A lower bound worked in full for BS₂ with S1–B–S2 at 135°, (5e, 4o)

The model geometry is linear, with these bond lengths in Å: each B–S 1.67. From there the angle S1–B–S2 is set to 135°. H is the Coulomb Hamiltonian of 5 electrons in the 4 natural orbitals of a ²A₂ CASSCF/cc-pVDZ solution, with 16 inner orbitals (8 a₁, 1 a₂, 1 b₁, 6 b₂) kept full.

Orbitals (C2v labels; main atomic weights):
1 (b₂): nonbonding; S 3s 52%, S 3p 46%
2 (b₁): π(B–S); S 3p 62%, B 2p 37%
3 (a₂): nonbonding π; S 3p 100%
4 (b₁): π*(B–S); B 2p 61%, S 3p 37%

With E_pq = Σ_σ a†_pσ a_qσ, and leaving out the constant energy of the nuclei and inner orbitals, H = Σ h_pq E_pq + ½ Σ (pq|rs)(E_pq E_rs − δ_qr E_ps). The integrals below, rounded to whole millihartrees (mEh), define this finite model, whose lower bounds say nothing about the continuum. Those not related to them by permutation symmetry are zero.
h₁₁ = −1787, h₂₂ = −1534, h₃₃ = −1470, h₄₄ = −1235, h₂₄ = 36
(11|11) = 350, (22|22) = 326, (33|33) = 324, (44|44) = 356, (11|22) = 272, (11|33) = 301, (11|44) = 279, (22|33) = 306, (22|44) = 329, (33|44) = 298
(12|12) = 17, (13|13) = 34, (14|14) = 25, (23|23) = 108, (24|24) = 67, (34|34) = 67
(11|24) = −38, (12|14) = −19, (22|24) = 21, (23|34) = −78, (24|33) = −28, (24|44) = 41

Enclose its lowest doublet energy E by a trial state and a certificate short enough to check.

Energy bounds are rounded outwards (lower ones down, upper ones up), and floors on eigenvalues and the certificate's constant are rounded down. Gaps come from the printed energies.

The determinant Φ with occupations |2210⟩ has E₀ = 2h₁₁ + 2h₂₂ + h₃₃ + (11|11) + (22|22) + 4(11|22) + 2(11|33) + 2(22|33) − 2(12|12) − (13|13) − (23|23) = −5310. These orthogonal functions have its spin:
E₃₂E₄₃Φ, with squared norm 2 and coupling to Φ −h₂₄ − 2(11|24) + (12|14) − (22|24) + 2(23|34) − (24|33) = −128
E₄₂²Φ/2, with coupling to Φ (24|24) = 67, lies −2h₂₂ + 2h₄₄ − (22|22) + (44|44) − 4(11|22) + 4(11|44) − 2(22|33) + 2(33|44) + 2(12|12) − 2(14|14) + (23|23) − (34|34) = 665 above it
On Φ and these, H − E₀ has the lower triangle [0; −128, 898; 67, 86, 665]. The coefficients 1, 0.15, −0.11 give E ≤ −5310 − 27.7265/1.0571 ≤ −5336.22. Full CI, which is numerically exact, gives E ≤ −5341.416, so the correlation energy E₀ − E is 31.416 mEh.

On 5 electrons, H is a sum over pairs of K = (h + h′)/4 + v, where h and h′ act on the pair's two electrons and v is their repulsion. A doublet has on average 4 singlet and 6 triplet pairs. Each costs at least K's lowest eigenvalue for its spin (the D condition). The normalized pair 11 has 2×(−1787)/4 + 350 = −543.5, and 12 has (−1787 − 1534)/4 + 272 ± 17. Here are K's blocks, as rounded lower triangles, each with a floor on its eigenvalues that was proved by exact elimination.
Singlet 11, 22, 24, 33, 44: [−543.5; 17.0, −441.0; −26.9, 42.4, −296.3; 34.0, 108.0, −110.3, −411.0; 25.0, 67.0, 70.7, 67.0, −261.5] ≥ −578.6
Singlet 12, 14: [−541.3; −48.0, −451.5] ≥ −562.2
Singlet 13: at least −479.3
Singlet 23, 34: [−337.0; −97.0, −311.3] ≥ −422.0
Triplet 12, 14: [−575.3; −10.0, −501.5] ≥ −576.7
Triplet 13: at least −547.3
Triplet 23, 34: [−553.0; −59.0, −445.3] ≥ −579.1
Triplet 24: at least −430.3
So E ≥ −4×578.6 − 6×579.1 = −5789.0, a gap of 1425% of the correlation energy.

Holes give the Q condition. The full shell has the Fock elements F₁₁ = −1787 + 350 + 2×272 − 17 + 2×301 − 34 + 2×279 − 25 = 191, F₂₂ = −1534 + 326 + 2×272 − 17 + 2×306 − 108 + 2×329 − 67 = 414, F₃₃ = −1470 + 324 + 2×301 − 34 + 2×306 − 108 + 2×298 − 67 = 455, F₄₄ = −1235 + 356 + 2×279 − 25 + 2×329 − 67 + 2×298 − 67 = 774 and F₂₄ = 63, and the energy tr(h + F) = −4192. Its 3 holes have −F for h and the same repulsion, and form 1.5 singlet and 1.5 triplet pairs.
Singlet 11, 22, 24, 33, 44: [159.0; 17.0, −88.0; −26.9, −14.8, −198.0; 34.0, 108.0, −110.3, −131.0; 25.0, 67.0, 13.4, 67.0, −418.0] ≥ −444.6
Singlet 12, 14: [−13.5; −88.5, −178.5] ≥ −217.0
Singlet 13: 12.0
Singlet 23, 34: [−20.5; −137.5, −249.5] ≥ −314.0
Triplet 12, 14: [−47.5; −50.5, −228.5] ≥ −241.7
Triplet 13: −56.0
Triplet 23, 34: [−236.5; −18.5, −383.5] ≥ −385.8
Triplet 24: −332.0
So E ≥ −4192 − 1.5×444.6 − 1.5×385.8 = −5437.6, a gap of 306%.

Subtracting squares first does better. Let γ_pq = ⟨E_pq⟩ and Γ_pq,rs = Σ_στ ⟨a†_pσ a†_qτ a_sτ a_rσ⟩ = Γ_qp,sr = Γ_rs,pq in a real state, so that ⟨H⟩ = Σ h_pq γ_pq + ½ Σ (pr|qs) Γ_pq,rs. ‖B‖² is ⟨B†B⟩ summed over any spin components, P†_pq = a†_p↑a†_q↓ + a†_q↑a†_p↓ (one term if p = q), and σ_pq = a†_p σ a_q with Pauli's matrices.
s₁ = ‖E₂₃ − 0.9E₃₄ − 0.3E₄₃ + 0.27E₃₂‖² = 0.0729γ₂₂ + 1.09γ₃₃ + 0.81γ₄₄ − 0.486γ₂₄ + 1.0729Γ₂₃,₃₂ + 0.9Γ₃₄,₄₃ + 0.54Γ₂₂,₃₃ − 1.086Γ₂₃,₃₄ − 1.962Γ₂₄,₃₃ + 0.54Γ₃₃,₄₄
s₂ = ‖P†₂₂ + 0.67P†₃₃ + 0.35P†₂₄ + 0.15P†₄₄‖² = 1.7164 − 1.1225γ₂₂ − 0.4489γ₃₃ − 0.145γ₄₄ − 0.805γ₂₄ + 0.5Γ₂₂,₂₂ + 0.1225Γ₂₄,₂₄ + 0.1225Γ₂₄,₄₂ + 0.22445Γ₃₃,₃₃ + 0.01125Γ₄₄,₄₄ + 0.7Γ₂₂,₂₄ + 0.67Γ₂₂,₃₃ + 0.15Γ₂₂,₄₄ + 0.469Γ₂₄,₃₃ + 0.105Γ₂₄,₄₄ + 0.1005Γ₃₃,₄₄
s₃ = ‖P†₁₂ − 0.84P†₁₄‖² = 3.4112 − 1.7056γ₁₁ − γ₂₂ − 0.7056γ₄₄ + 1.68γ₂₄ + Γ₁₂,₁₂ + Γ₁₂,₂₁ + 0.7056Γ₁₄,₁₄ + 0.7056Γ₁₄,₄₁ − 1.68Γ₁₂,₁₄ − 1.68Γ₁₂,₄₁
s₄ = ‖P†₁₃‖² = 2 − γ₁₁ − γ₃₃ + Γ₁₃,₁₃ + Γ₁₃,₃₁
s₅ = ‖P†₁₁ + 0.04P†₂₂ + 0.04P†₄₄‖² = 1.0032 − γ₁₁ − 0.0016γ₂₂ − 0.0016γ₄₄ + 0.5Γ₁₁,₁₁ + 0.0008Γ₂₂,₂₂ + 0.0008Γ₄₄,₄₄ + 0.04Γ₁₁,₂₂ + 0.04Γ₁₁,₄₄ + 0.0016Γ₂₂,₄₄
s₆ = ‖σ₁₁‖² = 3γ₁₁ − 3Γ₁₁,₁₁
s₇ = ‖P†₂₃ − 0.28P†₃₄‖² = 2.1568 − γ₂₂ − 1.0784γ₃₃ − 0.0784γ₄₄ + 0.56γ₂₄ + Γ₂₃,₂₃ + Γ₂₃,₃₂ + 0.0784Γ₃₄,₃₄ + 0.0784Γ₃₄,₄₃ − 0.56Γ₂₃,₃₄ − 0.56Γ₂₃,₄₃
s₈ = ‖E₁₄ − 0.47E₂₁ + 0.37E₁₂‖² = 0.2209γ₁₁ + 0.1369γ₂₂ + γ₄₄ + 0.74γ₂₄ + 0.3578Γ₁₂,₂₁ + Γ₁₄,₄₁ − 0.3478Γ₁₁,₂₂ − 0.94Γ₁₁,₂₄ + 0.74Γ₁₂,₄₁
s₉ = ‖P†₃₃ + 0.69P†₁₁‖² = 1.4761 − 0.4761γ₁₁ − γ₃₃ + 0.23805Γ₁₁,₁₁ + 0.5Γ₃₃,₃₃ + 0.69Γ₁₁,₃₃
s₁₀ = ‖σ₂₄ + 0.17σ₃₃ − 0.13σ₄₂ + 0.05σ₂₂‖² = 0.0582γ₂₂ + 0.0867γ₃₃ + 3γ₄₄ + 0.3γ₂₄ − 0.0075Γ₂₂,₂₂ − 0.017Γ₂₃,₂₃ − 0.034Γ₂₃,₃₂ − 2.0338Γ₂₄,₂₄ − 1.0169Γ₂₄,₄₂ − 0.0867Γ₃₃,₃₃ − 0.261Γ₂₂,₂₄ + 0.78Γ₂₂,₄₄ − 0.5916Γ₂₃,₃₄ − 0.2958Γ₂₃,₄₃

In ⟨H⟩ − 95s₁ − 80s₂ − 35.2s₃ − 62.1s₄ − 633s₅ − 80.5s₆ − 35s₇ − 27s₈ − 47.2s₉ − 49s₁₀, these coefficients change:
constant: −1.7164×80 − 3.4112×35.2 − 2×62.1 − 1.0032×633 − 2.1568×35 − 1.4761×47.2 ≥ −1161.78
γ₁₁: −1787 + 1.7056×35.2 + 62.1 + 633 − 3×80.5 − 0.2209×27 + 0.4761×47.2 ≈ −1256.86
γ₂₂: −1534 − 0.0729×95 + 1.1225×80 + 35.2 + 0.0016×633 + 35 − 0.1369×27 − 0.0582×49 ≈ −1386.46
γ₃₃: −1470 − 1.09×95 + 0.4489×80 + 62.1 + 1.0784×35 + 47.2 − 0.0867×49 ≈ −1394.84
γ₄₄: −1235 − 0.81×95 + 0.145×80 + 0.7056×35.2 + 0.0016×633 + 0.0784×35 − 27 − 3×49 ≈ −1445.76
γ₂₄: 72 + 0.486×95 + 0.805×80 − 1.68×35.2 − 0.56×35 − 0.74×27 − 0.3×49 ≈ 69.15
Γ₁₁,₁₁: 175 − 0.5×633 + 3×80.5 − 0.23805×47.2 ≈ 88.76
Γ₁₂,₁₂: 272 − 35.2 = 236.8
Γ₁₂,₂₁: 17 − 35.2 − 0.3578×27 ≈ −27.86
Γ₁₃,₁₃: 301 − 62.1 = 238.9
Γ₁₃,₃₁: 34 − 62.1 = −28.1
Γ₁₄,₁₄: 279 − 0.7056×35.2 ≈ 254.16
Γ₁₄,₄₁: 25 − 0.7056×35.2 − 27 ≈ −26.84
Γ₂₂,₂₂: 163 − 0.5×80 − 0.0008×633 + 0.0075×49 ≈ 122.86
Γ₂₃,₂₃: 306 − 35 + 0.017×49 ≈ 271.83
Γ₂₃,₃₂: 108 − 1.0729×95 − 35 + 0.034×49 ≈ −27.26
Γ₂₄,₂₄: 329 − 0.1225×80 + 2.0338×49 ≈ 418.86
Γ₂₄,₄₂: 67 − 0.1225×80 + 1.0169×49 ≈ 107.03
Γ₃₃,₃₃: 162 − 0.22445×80 − 0.5×47.2 + 0.0867×49 ≈ 124.69
Γ₃₄,₃₄: 298 − 0.0784×35 ≈ 295.26
Γ₃₄,₄₃: 67 − 0.9×95 − 0.0784×35 ≈ −21.24
Γ₄₄,₄₄: 178 − 0.01125×80 − 0.0008×633 ≈ 176.59
Γ₁₁,₂₂: 17 − 0.04×633 + 0.3478×27 ≈ 1.07
Γ₁₁,₂₄: −38 + 0.94×27 = −12.62
Γ₁₁,₃₃: 34 − 0.69×47.2 ≈ 1.43
Γ₁₁,₄₄: 25 − 0.04×633 = −0.32
Γ₁₂,₁₄: −76 + 1.68×35.2 ≈ −16.86
Γ₁₂,₄₁: −38 + 1.68×35.2 − 0.74×27 ≈ 1.16
Γ₂₂,₂₄: 42 − 0.7×80 + 0.261×49 ≈ −1.21
Γ₂₂,₃₃: 108 − 0.54×95 − 0.67×80 = 3.1
Γ₂₂,₄₄: 67 − 0.15×80 − 0.0016×633 − 0.78×49 ≈ 15.77
Γ₂₃,₃₄: −156 + 1.086×95 + 0.56×35 + 0.5916×49 ≈ −4.24
Γ₂₃,₄₃: −56 + 0.56×35 + 0.2958×49 ≈ −21.91
Γ₂₄,₃₃: −156 + 1.962×95 − 0.469×80 = −7.13
Γ₂₄,₄₄: 82 − 0.105×80 = 73.6
Γ₃₃,₄₄: 67 − 0.54×95 − 0.1005×80 = 7.66
Sharing each, unrounded, among its equal moments gives new integrals, and a new K.
Singlet 11, 22, 24, 33, 44: [−450.90; 1.07, −447.51; −8.92, 11.37, −182.17; 1.43, 3.10, −5.04, −448.04; −0.32, 15.77, 64.27, 7.66, −369.69] ≥ −452.05
Singlet 12, 14: [−451.89; 0.79, −448.33] ≥ −452.06
Singlet 13: at least −452.13
Singlet 23, 34: [−450.75; −4.43, −436.14] ≥ −451.99
Triplet 12, 14: [−396.17; −0.37, −394.65] ≥ −396.26
Triplet 13: at least −395.93
Triplet 23, 34: [−396.23; 0.19, −393.65] ≥ −396.25
Triplet 24: at least −396.23
So E ≥ −1161.78 − 4×452.13 − 6×396.26 = −5347.86, a gap of 21%, and with the short trial state −5347.86 ≤ E ≤ −5336.22.

What each square buys, with the weights optimized afresh each time:
square | E ≥ with those up to it | E ≥ with all but it
s₁ | −5709 | −5505.3
s₂ | −5670 | −5436.0
s₃ | −5607 | −5440.7
s₄ | −5566 | −5451.3
s₅ | −5553 | −5556
s₆ | −5452.6 | −5527.4
s₇ | −5408.9 | −5381.2
s₈ | −5401.0 | −5408.8
s₉ | −5365.7 | −5401.0
s₁₀ | −5346.6 | −5365.7

A semidefinite program over all squares of aa, a†a† and a†a (DQG) certifies −5342.591 (a gap of 3.7%, in 0.07 s). Adding T1 and T2′, the sums of two squares of cubic operators whose three-electron terms cancel, gives −5341.417 (within 0.002 mEh).